Casimir bounds for spins 1 on a polyhedron of 2 triangles, 7 quadrilaterals and 2 hexagons

All 14 sites have spin s = 1. H = Σ J Sᵢ·Sⱼ over 23 bonds:
J = 1 on the path 1–2–…–14, 1–4, 1–13, 2–14, 3–6, 5–7, 5–9, 6–10, 8–10, 9–12, 11–14
Bound E₀, the lowest of its 4,782,969 energies, by splitting H into solvable pieces.

Bounds are rounded outwards (lower ones down, upper ones up). Gaps, the slack and its shares come from the printed numbers.

If H is a sum of pieces, E₀ is at least the sum of their lowest eigenvalues. S(A) sums the spins on the sites A, so S(A)² = Σ s(s+1) + 2Σ Sᵢ·Sⱼ. Two such spins of sizes a and b, coupled to c (written a ⊗ b → c), have S(A)·S(B) = [c(c+1) − a(a+1) − b(b+1)]/2. Images are under the 4 symmetries generated by (1 2)(3 4)(5 6)(9 10)(11 12)(13 14) and (1 13)(2 14)(3 11)(4 12)(5 9)(6 10)(7 8).

Minimizing each bond, E₀ ≥ −23×1×(1 + 1) = −46. That would need S₅·S(4,6,7,9) = −4×2 = −8, below its minimum −5.

A star is a site with some of its neighbours. A linear program shares the couplings among stars:
  0.5 S₅·S(4,6,7,9) ≥ −0.5×1×(4 + 1) = −2.5; likewise S₆·S(3,5,7,10), S₉·S(5,8,10,12) and S₁₀·S(6,8,9,11)
  0.5 S₁·S(2,4,13) ≥ −0.5×1×(3 + 1) = −2; likewise S₂·S(1,3,14), S₁₃·S(1,12,14) and S₁₄·S(2,11,13)
  0.5 S₃·S(2,4,6) ≥ −0.5×1×(3 + 1) = −2; likewise S₄·S(1,3,5), S₁₁·S(10,12,14) and S₁₂·S(9,11,13)
  0.5 S₇·S(5,6,8) ≥ −0.5×1×(3 + 1) = −2; likewise S₈·S(7,9,10)
Pairs in several pieces get their full J: 2×0.5 = 1 on 1–2, 1–4, 1–13, 3–4, 3–6, 5–6, 5–7, 5–9, 7–8 (and pairs equivalent by symmetry). So E₀ ≥ −4×2.5 − 4×2 − 4×2 − 2×2 = −30. Triangles such as S(5,6,7)² gain nothing. Bicliques such as S(1,3)·S(2,4) gain nothing.

Any state's mean energy bounds E₀ from above. A collinear state with 2, 4, 6, 7, 9, 11, 13 down frustrates 6–7, 8–10 and gives −21×1 + 2×1 = −19. In a coupled state Sᵢ acts as gᵢS(A) (projection theorem), with g = 1 at first. Joining A to B adds the energy K times the product S(A)·S(B), where K = Σ J gᵢgⱼ over the bonds between them:
  Align S(1,3,14) to 3: g = 1/3.
  Align S(9,11,13) to 3: g = 1/3.
  S₇ with S₈, 1 ⊗ 1 → 0: product (0 − 2 − 2)/2 = −2, K = 1, energy −2.
  S(9,11,13) with S₁₂, 3 ⊗ 1 → 2: product (6 − 12 − 2)/2 = −4, K = 3×1×(1/3) = 1, energy −4; g scales by (12 − 4)/6 = 4/3 and −1/3.
  S(1,3,14) with S₂, 3 ⊗ 1 → 2: product (6 − 12 − 2)/2 = −4, K = 3×1×(1/3) = 1, energy −4; g scales by (12 − 4)/6 = 4/3 and −1/3.
  S₆ with S(9,11,12,13), 1 ⊗ 2 → 3: product (12 − 2 − 6)/2 = 2, K = 0, energy 0; g scales by (2 + 2)/12 = 1/3 and 2/3.
  S(1,2,3,14) with S₅, 2 ⊗ 1 → 3: product (12 − 6 − 2)/2 = 2, K = 0, energy 0; g scales by (6 + 2)/12 = 2/3 and 1/3.
  S(1,2,3,5,14) with S₄, 3 ⊗ 1 → 2: product (6 − 12 − 2)/2 = −4, K = 2×1×(8/27) + 1×(1/3) = 25/27, energy −100/27; g scales by (12 − 4)/6 = 4/3 and −1/3.
  S(1…5,14) with S₁₀, 2 ⊗ 1 → 3: product (12 − 6 − 2)/2 = 2, K = 0, energy 0; g scales by (6 + 2)/12 = 2/3 and 1/3.
  S(1…5,10,14) with S(6,9,11,12,13), 3 ⊗ 3 → 0: product (0 − 12 − 12)/2 = −12, K = 3×1×(64/243)×(8/27) + 1×(64/243)×(1/3) + 3×1×(8/27)×(1/3) + 1×(8/27)×(8/27) + 1×(1/3)×(1/3) = 1787/2187, energy −7148/729.
So E₀ ≤ −2 − 2×4 − 100/27 − 7148/729 < −23.508, with S = 0.

method | certified E₀ | relative gap to −25.660
23 bonds | ≥ −46.000 | 79%
+ 84 stars | ≥ −30.000 | 17%
+ 2 triangles | ≥ −30.000 | 17%
+ 8 bicliques | ≥ −30.000 | 17%
+ mixtures of S(A)², S(B)², S(A)·S(B) on pairs, ≤ 6 connected sites, stars or bicliques (0.2 s) | ≥ −27.968 | 9.0%
SDP, ⟨O†O⟩ ≥ 0 for O linear in the spins (28 moments, <0.1 s) | ≥ −39.451 | 54%
SDP, O quadratic (1127 moments, 1 s) | ≥ −26.149 | 1.9%
collinear | ≤ −19.000 | 26%
coupled | ≤ −23.508 | 8.4%
matrix-product state (80 multiplets kept, S = 0, 0.9 s) | ≤ −25.660 | 0

Uncertified ⟨Sᵢ·Sⱼ⟩, averaged over images, in the matrix-product state (coupled state in brackets): −1.297 (−1.135) on 1–2, −1.259 (−1.197) on 1–4, −1.253 (−1.135) on 1–13, −1.282 (−1.259) on 3–4, −1.205 (−1.226) on 3–6, −0.933 (−1.185) on 5–6, −0.475 (0.000) on 5–7, −1.304 (−1.193) on 5–9, −1.768 (−2.000) on 7–8. The last split's slack, −25.66 + 30 = 4.34, divides among its pieces by how far their means in that state (from unrounded correlations) exceed their minima:
piece | mean | minimum | share with images
0.5 S₅·S(4,6,7,9) | −1.96 | −2.5 | 50%
0.5 S₇·S(5,6,8) | −1.36 | −2 | 29%
0.5 S₃·S(2,4,6) | −1.873 | −2 | 12%
0.5 S₁·S(2,4,13) | −1.904 | −2 | 9%